Rydberg blockade on a 19-site patch of the honeycomb lattice, at detuning Δ = 2

19 atoms sit on a triangular grid of spacing 1 (dots are empty):
   .   1   .   .   .
 2   .   3   4   .
   5   6   .   7   8
 9   .  10  11   .
  12  13   .  14  15
16   .  17  18   .
   .  19   .   .   .
A radius of 1.3 blockades 21 pairs: 1–3, 2–5, 3–4, 3–6, 4–7, 5–6, 5–9, 6–10, 7–8, 7–11, 9–12, 10–11, 10–13, 11–14, 12–13, 12–16, 13–17, 14–15, 14–18, 17–18, 17–19. No such pair may be doubly excited. In units of half the Rabi frequency, H = −Σ σˣᵢ − Δk on the allowed configurations, where k counts excited atoms and Δ = 2. Bound the lowest energy E₀.

Bounds, including those on Hψ/ψ, ⟨k⟩ and the cliques' levels, are rounded outwards (lower ones down, upper ones up). Widths come from the printed bounds.

Keeping the blockade only inside the cliques {1,3}, {2,5}, {4}, {6,10}, {7,8}, {9}, {11}, {12,16}, {13}, {14,15}, {17,19}, {18} enlarges the space, which can only lower the energy. Each clique is then a superatom whose drive grows as √size, with lowest level −(2 + √(4 + 4×2))/2 > −2.733 and −(2 + √(4 + 4×1))/2 > −2.415, so E₀ ≥ −7×2.733 − 5×2.415 = −31.206.

Off-diagonal elements are ≤ 0, so E₀ ≥ min Hψ/ψ for any ψ > 0 (Barta). The N(k) configurations with k excitations leave at most F(k) atoms free to be excited. Take ψ = 1.64ᵏ. Then Hψ/ψ (last column) is lowest for an excited set that leaves the most free:
k | N | such a set | its free atoms | F | −k/1.64 − 2k − 1.64F ≥
0 | 1 | {} | {1…19} | 19 | −31.16
1 | 19 | {1} | {2,4…19} | 17 | −30.49
2 | 150 | {1,2} | {4,6…19} | 15 | −29.82
3 | 645 | {1,4,8} | {2,5,6,9…19} | 14 | −30.79
4 | 1667 | {1,2,4,8} | {6,9…19} | 12 | −30.12
5 | 2706 | {1,2,4,6,8} | {9,11…19} | 10 | −29.45
6 | 2820 | {1,2,4,8,9,16} | {6,10,11,13,14,15,17,18,19} | 9 | −30.42
7 | 1923 | {1,2,4,6,8,9,16} | {11,13,14,15,17,18,19} | 7 | −29.75
8 | 891 | {1,2,4,6,8,9,11,15} | {13,16,17,18,19} | 5 | −29.08
9 | 298 | {1,2,4,6,8,9,11,15,16} | {13,17,18,19} | 4 | −30.05
10 | 73 | {1,2,4,6,8,9,11,13,15,16} | {18,19} | 2 | −29.38
11 | 12 | {1,2,4,6,8,9,11,13,15,16,18} | {19} | 1 | −30.35
12 | 1 | {1,2,4,6,8,9,11,13,15,16,18,19} | {} | 0 | −31.32
So this ψ gives E₀ ≥ −31.32. From above, ψ = 3ᵏ weights the rows by N×9ᵏ, mostly k = 8 (3.6%), k = 9 (10.7%), k = 10 (23.6%), k = 11 (34.9%) and k = 12 (26.2%). The unrounded weights give ⟨k⟩ ≥ 10.662, so E₀ ≤ −(2 + 2/3)⟨k⟩ ≤ −28.43.

Now let ψ be any function of k. Barta gives E₀ ≥ −29.8 if every ratio r(k) = ψ(k+1)/ψ(k) has F(k)r(k) ≤ 29.8 − 2k − k/r(k−1). Rounding each down:
  r(0) = 29.8/19 → 1.568
  r(1) = (29.8 − 2 − 1/1.568)/17 → 1.597
  r(2) = (29.8 − 4 − 2/1.597)/15 → 1.636
  r(3) = (29.8 − 6 − 3/1.636)/14 → 1.569
  r(4) = (29.8 − 8 − 4/1.569)/12 → 1.604
  r(5) = (29.8 − 10 − 5/1.604)/10 → 1.668
  r(6) = (29.8 − 12 − 6/1.668)/9 → 1.578
  r(7) = (29.8 − 14 − 7/1.578)/7 → 1.623
  r(8) = (29.8 − 16 − 8/1.623)/5 → 1.774
  r(9) = (29.8 − 18 − 9/1.774)/4 → 1.681
  r(10) = (29.8 − 20 − 10/1.681)/2 → 1.925
  r(11) = (29.8 − 22 − 11/1.925)/1 → 2.085
and finally 29.8 − 24 − 12/2.085 ≈ 0.045 ≥ 0. This is a tridiagonal eigenproblem with squared off-diagonals (k+1)F(k) = 19, 34, 45, 56, 60, 60, 63, 56, 45, 40, 22, 12. Rayleigh's upper bound replaces F(k) by its mean (k+1)N(k+1)/N(k), giving 19, 2²×150/19 ≈ 31.6, 3²×645/150 ≈ 38.7, 4²×1667/645 ≈ 41.4, 5²×2706/1667 ≈ 40.6, 6²×2820/2706 ≈ 37.5, 7²×1923/2820 ≈ 33.4, 8²×891/1923 ≈ 29.7, 9²×298/891 ≈ 27.1, 10²×73/298 ≈ 24.5, 11²×12/73 ≈ 19.9, 12²×1/12 ≈ 12.0.

Or each excited atom brings its own factor:
atoms | neighbours | factor | true occupation ≈
1, 2, 8, 15, 16, 19 | 1: {3} | 2.19 | 0.85
4, 9, 18 | 4: {3,7} | 2.19 | 0.85
3, 5, 7, 12, 14, 17 | 3: {1,4,6} | 0.45 | 0.0001
6, 11, 13 | 6: {3,5,10} | 2.19 | 0.85
10 | 10: {6,11,13} | 0.45 | 0.0001
Of the 11,206 configurations, none is worse than the first of these three:
  {3,5,7,10,12,14,17} excited, none free: −14 − 7/0.45 ≥ −29.556
  {1,2,4,6,8,9,11,13,15,16,18,19} excited, none free: −24 − 12/2.19 ≥ −29.480
  none excited, all free: −12×2.19 − 7×0.45 ≥ −29.430
So E₀ ≥ −29.556, against −31.32 with one factor.

Barta's and Rayleigh's bounds, each optimized separately, with parameters counted after symmetry and widths relative to the 4.97491 that driving provably gains below −24:
  ψ(k), from the two tridiagonal eigenvalues (12 parameters): [−29.7956, −28.4537], 27%
  a factor per excited atom (5 parameters): [−29.4738, −28.9748], 10%
  × a function of k (16 parameters, 0.1 s): [−29.1208, −28.9748], 2.9%
  × a factor per free atom (20 parameters, 0.5 s): [−28.9830, −28.9749], 0.16%
  × pair factors at distance 2 in the blockade graph (26 parameters, 0.8 s): [−28.97543, −28.97491], 0.010%
  eigenvector (all 11,206 configurations): [−28.97492, −28.97491]

Eigenvectors also give E₀ ≥ −26.4528 at Δ = 1.75 and −31.565 at 2.25. By concavity in Δ, the ground state's ⟨k⟩ lies between 4(28.97491 − 26.4528) = 10.08844 and 4(31.565 − 28.97491) = 10.36036.